A moment bootstrap for the site-dependent Hubbard model on the hyperhoneycomb lattice at n = 13/8

Spin-½ electrons move on an infinite three-dimensional lattice with sites A, B, C and D in each cell. Each cell's bonds, with the far end's cell offset in brackets, are of two types:
  α (zigzag chains): A–B, C–D, B–A(1,0,0), D–C(0,1,0), with t = 1
  β (between chains): B–C, D–A(0,0,1), with t = 0.5
Each site has three bonds.

  H = −Σ_bonds t T_ij + Σ_sites U d_i,

with T_ij = Σ_σ (c†_iσ c_jσ + h.c.), n_i = n_i↑ + n_i↓ and d_i = n_i↑ n_i↓. Here U = 8 on A and C; U = 0 on B and D. There are n = 13/8 electrons per site, or 13/2 per cell, and e is the ground-state energy per site. Which families of operators raise the lower bound on e most?

Bounds on e are rounded outwards (lower ones down, upper ones up). Gaps and percentages come from the rounded bounds.

For any operators O_a, the matrix ⟨O_a† O_b⟩ is positive semidefinite. The expectation values (moments) of a ground state averaged over the symmetries of H obey this. So the least energy of all symmetric moments that do, and that have the given density, is a lower bound, which a sum of squares certifies. Sites are named by position, so B100 is site B of cell (1,0,0). The equations of motion
  [c↑(A101), H] = −[c↑(B001) + c↑(B101)] − 0.5 c↑(D100) + 8 n↓(A101) c↑(A101),
  [c↑(B000), H] = −[c↑(A000) + c↑(A100)] − 0.5 c↑(C000)
suggest which O to try.

Positive density matrices on single bonds, kept throughout, give e ≥ 0.73112. At that optimum the amplitudes g = ⟨c†_i↑ c_j↑⟩ around site A have Σg² = 3 × 0.0994² ≈ 0.030, within Pauli's limit ⟨n↑⟩(1 − ⟨n↑⟩) = 0.654 × 0.346 ≈ 0.226. Operators are taken from windows: those of radius 0 to 2, counted in bonds, around the sites A000 B000 A100 B100 A200 hold 5, 12 and 26 sites. Taking as O every c_i and c†_i in the largest window gives 0.80539. That optimum has Σg² = 2 × 0.078² + 0.055² ≈ 0.015. The site is empty, spin up, spin down or doubly occupied with probabilities 0, 0.3535, 0.3535 and 0.293, for which Cauchy–Schwarz allows 0.3535(√0 + √0.293)² ≈ 0.104. Adding b_iσ = (2n_i,−σ − 1)c_iσ gives 0.83617. With windows of radius 0, 1 and 2 this bound is 0.76915, 0.82663 and 0.83617.

Upper bounds come from trial states. Uncorrelated sites, filled at random so as to minimize just the on-site terms, have energy 1. A Hartree–Fock state (local spins up to 0.36, a net spin of 0.19 per site) gives e ≤ 0.86986. Separate rods holding 7/9 of the bonds, in matrix-product states of bond dimension 50, give e ≤ 0.88421. A gap is the distance from a lower bound to 0.86986, relative to the energy 1 − 0.86986 = 0.13014 gained over the uncorrelated sites.

Each round now tries every remaining family and keeps the best. One-site operators fill the window of radius 2, and the others that of radius 1, which has 11 bonds. Here a pair i, j is a bond; a triple i, j, k is any three connected sites; l is two bonds from i; ñ_i = n_i − 1; S is the spin. Adjoints and all spin components are included. The 4-site ρ is the density matrix of the sites A000 B000 C000 A100. A ground state also has ⟨[H, O]⟩ = 0, which is tried for number-conserving O of low degree whose equation needs no new moments. Trials above a size limit were skipped. Each entry is the rise of the rounded lower bound, in percent of the distance 0.03369 from 0.83617 to the upper bound, and 0 stands for anything under 0.05.
family | new moments at first | round 1 | round 2 | round 3
{n_i, n_i², S_i, c†_i c_j} | 514 | 0 | 0 | not tried
{c_i c_i, c_i c_j} | 155 | 0 | 0 | not tried
ñ_i c_j | 310 | 2.2 | 1.1 | not tried
S_i c_j | 372 | 9.9 | 6.9 | kept
c†_i c_j c_j | 308 | 0.1 | 0.1 | not tried
{c†_i b_j, b†_i b_j} | 592 | 0 | 0 | not tried
S_i b_j | 372 | 9.3 | 5.7 | not tried
ñ_i ñ_j c_k | 1106 | 0 | not tried | not tried
S_i c_l | 606 | 23.9 | kept | kept
4-site ρ | 491 | 2.8 | 1.3 | not tried
⟨[H, O]⟩ = 0 | 0 | 0.4 | 0.9 | 0.1
Once S_i c_l is in, the gain from ⟨[H, O]⟩ = 0 grows from 0.4% to 0.9%.

In the ladder each row adds to those above it. The last columns are some uncertified means at one optimum. Sums and limits use their unrounded values.
added | moments | largest matrix | seconds for this solve alone | lower bound | gap | d_i on A and C | T_ij on α | T_ij on β | S_i·S_j on α | S_i·S_j on β | Σg² | its Cauchy–Schwarz limit
bonds only | 24 | 4 | <0.1 | 0.73112 | 107% | 0.307 | 0.398 | 0.398 | 0.000 | 0.000 | 0.030 | 0.106
c_i | 79 | 26 | <0.1 | 0.80539 | 50% | 0.293 | 0.312 | 0.221 | −0.001 | −0.003 | 0.015 | 0.104
b_i | 229 | 52 | 0.1 | 0.83617 | 26% | 0.289 | 0.277 | 0.173 | −0.008 | −0.009 | 0.011 | 0.107
S_i c_l | 835 | 82 | 1 | 0.84422 | 20% | 0.288 | 0.262 | 0.175 | −0.008 | −0.008 | 0.011 | 0.110
S_i c_j | 1497 | 104 | 4 | 0.84656 | 18% | 0.286 | 0.256 | 0.170 | −0.003 | −0.003 | 0.010 | 0.110
⟨[H, O]⟩ = 0 | 1497 | 104 | 4 | 0.84660 | 18% | 0.286 | 0.255 | 0.169 | −0.003 | −0.003 | 0.010 | 0.110

From the bound 0.84660 after round 3, leaving out c_i costs 0.05118; b_i costs 0.03312; S_i c_l costs 0.00706; S_i c_j costs 0.00208; ⟨[H, O]⟩ = 0 costs 0.00004.

The gap 0.02326 of the best bound splits among the terms of H by the difference of their uncertified means:
term | coefficient per site | mean in the bound | in the best trial state | part of the gap
d_i on A and C | 4 | 0.2859 | 0.2795 | −0.026
T_ij on α bonds | −1 | 0.2548 | 0.2207 | 0.034
T_ij on β bonds | −0.25 | 0.1690 | 0.1091 | 0.015

Result: 0.84660 ≤ e ≤ 0.86986, a gap of 18%.